The saturation field of a Heisenberg magnet on a graph of six sites and nine bonds

Site i has spin sᵢ and spin vector Sᵢ (ħ = 1). When −BΣᵢ Sᵢᶻ is added, the fully polarized state is a ground state exactly when B ≥ B*. Enclose B* for
  (a) H = S₁·S₂ + S₁·S₃ + S₁·S₄ + S₂·S₄ + 3S₂·S₅ + S₃·S₄ + 3S₃·S₅ + S₄·S₆ + S₅·S₆, with all spins 1/2
  (b) H = 3S₁·S₂ + 3S₁·S₃ + S₁·S₄ + 3S₂·S₄ + 2S₂·S₅ + 3S₃·S₄ + 2S₃·S₅ + 2S₄·S₆ + S₅·S₆, with spin 1/2 on sites 1, 2, 3 and 6; 3/2 on sites 4 and 5
  (c) H = S₁·S₂ + S₁·S₃ + S₁·S₄ + S₂·S₄ + S₂·S₅ + S₃·S₄ + S₃·S₅ + S₄·S₆ + S₅·S₆, with spin 1/2 on sites 1 and 5; 3/2 on sites 2, 3, 4 and 6
  (d) H = 3S₁·S₂ + 3S₁·S₃ + 2S₁·S₄ + 2S₂·S₄ + 2S₂·S₅ + 2S₃·S₄ + 2S₃·S₅ + 2S₄·S₆ + S₅·S₆, with spin 1/2 on sites 1, 5 and 6; 1 on sites 2, 3 and 4

Bounds are rounded outwards (lower ones down, upper ones up). Percentages come from the rounded numbers as printed.

(a) Put nᵢ = sᵢ − Sᵢᶻ ≥ 0 and let J be the couplings. Counted from the polarized state, the energy is Σ Jnᵢnⱼ + Σ (B − Σⱼ Jsⱼ)nᵢ plus the transverse exchange. With |A|² = A†A, that exchange is the cross part of W/2, where
  W = (1/9)|S₄⁺ + S₅⁺ + 9S₆⁺|² + (1/6)|S₁⁺ + 6S₂⁺ + S₄⁺ + 3S₅⁺|² + (1/6)|S₁⁺ + 6S₃⁺ + S₄⁺ + 3S₅⁺|² + (1/72)|−9S₁⁺ − 10S₄⁺ + 8S₅⁺|² + (1/744)|−7S₁⁺ + 62S₄⁺|² + (803/124)|S₁⁺|².
The rest of W is Σ κᵢSᵢ⁻Sᵢ⁺, and Sᵢ⁻Sᵢ⁺ = nᵢ(2sᵢ + 1 − nᵢ) ≤ 2sᵢnᵢ. Both W and Σ Jnᵢnⱼ are nonnegative and can be dropped. So no number of flips lowers the energy once B ≥ Σⱼ Jsⱼ + κᵢsᵢ at every site:
site | Σⱼ Jsⱼ | κᵢ | field
1 | 3/2 | 1/6 + 1/6 + 9/8 + 49/744 + 803/124 = 8 | 11/2
2 | 5/2 | 6 | 11/2
3 | 5/2 | 6 | 11/2
4 | 2 | 1/9 + 1/6 + 1/6 + 25/18 + 31/6 = 7 | 11/2
5 | 7/2 | 1/9 + 3/2 + 3/2 + 8/9 = 4 | 11/2
6 | 1 | 9 | 11/2
So B* ≤ 11/2.

One magnon, made by Σ uᵢSᵢ⁻, lowers the energy if B < Σ Jsᵢsⱼ(uᵢ − uⱼ)²/Σ sᵢuᵢ². With u = (1, −4, −4, 1, 7, −1),
  B* ≥ [5² + (3/2)·11² + (1/4)·2² + (1/4)·8²]/[(3/2)·1² + 4² + (1/2)·7²] = 149/28 ≥ 5.3214.

Hence 5.3214 ≤ B* ≤ 5.5, a gap of 3.4% of the lower bound. Numerically (uncertified) B* ≈ 5.3244, so the upper bound has 98% of the slack.

(b) Now
  W = (1/15)|2S₄⁺ + S₅⁺ + 15S₆⁺|² + (1/6)|3S₁⁺ + 6S₂⁺ + 3S₄⁺ + 2S₅⁺|² + (1/6)|3S₁⁺ + 6S₃⁺ + 3S₄⁺ + 2S₅⁺|² + (1/3)|6S₁⁺ − S₄⁺ − S₅⁺|² + (1/315)|21S₄⁺ − 37S₅⁺|² + (16/63)|S₅⁺|².
It is enough that B reach these fields:
site | Σⱼ Jsⱼ | κᵢ | field
1 | 9/2 | 3/2 + 3/2 + 12 = 15 | 12
2 | 9 | 6 | 12
3 | 9 | 6 | 12
4 | 9/2 | 4/15 + 3/2 + 3/2 + 1/3 + 7/5 = 5 | 12
5 | 5/2 | 1/15 + 2/3 + 2/3 + 1/3 + 1369/315 + 16/63 = 19/3 | 12
6 | 9/2 | 15 | 12
So B* ≤ 12.

With u = (−2, 5, 5, −2, −1, 1),
  B* ≥ [6·7² + 3·6² + (3/2)·3² + (3/4)·2²]/[2·2² + 5² + 2·1²] = 837/70 ≥ 11.9571.

Hence 11.9571 ≤ B* ≤ 12, a gap of 0.36% of the lower bound. Numerically B* ≈ 11.9791, so the lower bound has 51% of the slack.

(c) Now
  W = (1/30)|3S₄⁺ + 3S₅⁺ + 10S₆⁺|² + (1/3)|S₁⁺ + 3S₂⁺ + S₄⁺ + S₅⁺|² + (1/3)|S₁⁺ + 3S₃⁺ + S₄⁺ + S₅⁺|² + (1/330)|10S₁⁺ + 11S₄⁺ − 29S₅⁺|² + (1/33)|S₁⁺ + 7S₅⁺|² + 4|S₁⁺|².
It is enough that B reach these fields:
site | Σⱼ Jsⱼ | κᵢ | field
1 | 9/2 | 1/3 + 1/3 + 10/33 + 1/33 + 4 = 5 | 7
2 | 5/2 | 3 | 7
3 | 5/2 | 3 | 7
4 | 5 | 3/10 + 1/3 + 1/3 + 11/30 = 4/3 | 7
5 | 9/2 | 3/10 + 1/3 + 1/3 + 841/330 + 49/33 = 5 | 7
6 | 2 | 10/3 | 7
So B* ≤ 7.

With u = (−1, −2, −2, 5, 4, −2),
  B* ≥ [(3/2)·1² + 3·6² + (27/4)·7²]/[(1/2)·1² + (9/2)·2² + (3/2)·5² + (1/2)·4²] = 1761/256 ≥ 6.8789.

Hence 6.8789 ≤ B* ≤ 7, a gap of 1.8% of the lower bound. Numerically B* ≈ 6.8843, so the upper bound has 96% of the slack.

(d) Now
  W = (1/15)|2S₄⁺ + S₅⁺ + 15S₆⁺|² + (1/4)|4S₁⁺ + 3S₂⁺ + 3S₃⁺ + 2S₄⁺|² + (1/52)|13S₂⁺ − 9S₃⁺ + 2S₄⁺ + 8S₅⁺|² + (11/26)|2S₃⁺ + S₄⁺ + 4S₅⁺|² + (4/165)|−8S₄⁺ + 11S₅⁺|² + (15/22)|S₄⁺|².
It is enough that B reach these fields:
site | Σⱼ Jsⱼ | κᵢ | field
1 | 8 | 4 | 10
2 | 9/2 | 9/4 + 13/4 = 11/2 | 10
3 | 9/2 | 9/4 + 81/52 + 22/13 = 11/2 | 10
4 | 6 | 4/15 + 1 + 1/13 + 11/26 + 256/165 + 15/22 = 4 | 10
5 | 9/2 | 1/15 + 16/13 + 88/13 + 44/15 = 11 | 10
6 | 5/2 | 15 | 10
So B* ≤ 10.

With u = (8, −3, −3, 1, 2, 0),
  B* ≥ [3·11² + 7² + 4·4² + 2·5² + 1² + (1/4)·2²]/[(1/2)·8² + 2·3² + 1² + (1/2)·2²] = 528/53 ≥ 9.9622.

Hence 9.9622 ≤ B* ≤ 10, a gap of 0.38% of the lower bound. Numerically B* ≈ 9.9773, so the upper bound has 60% of the slack.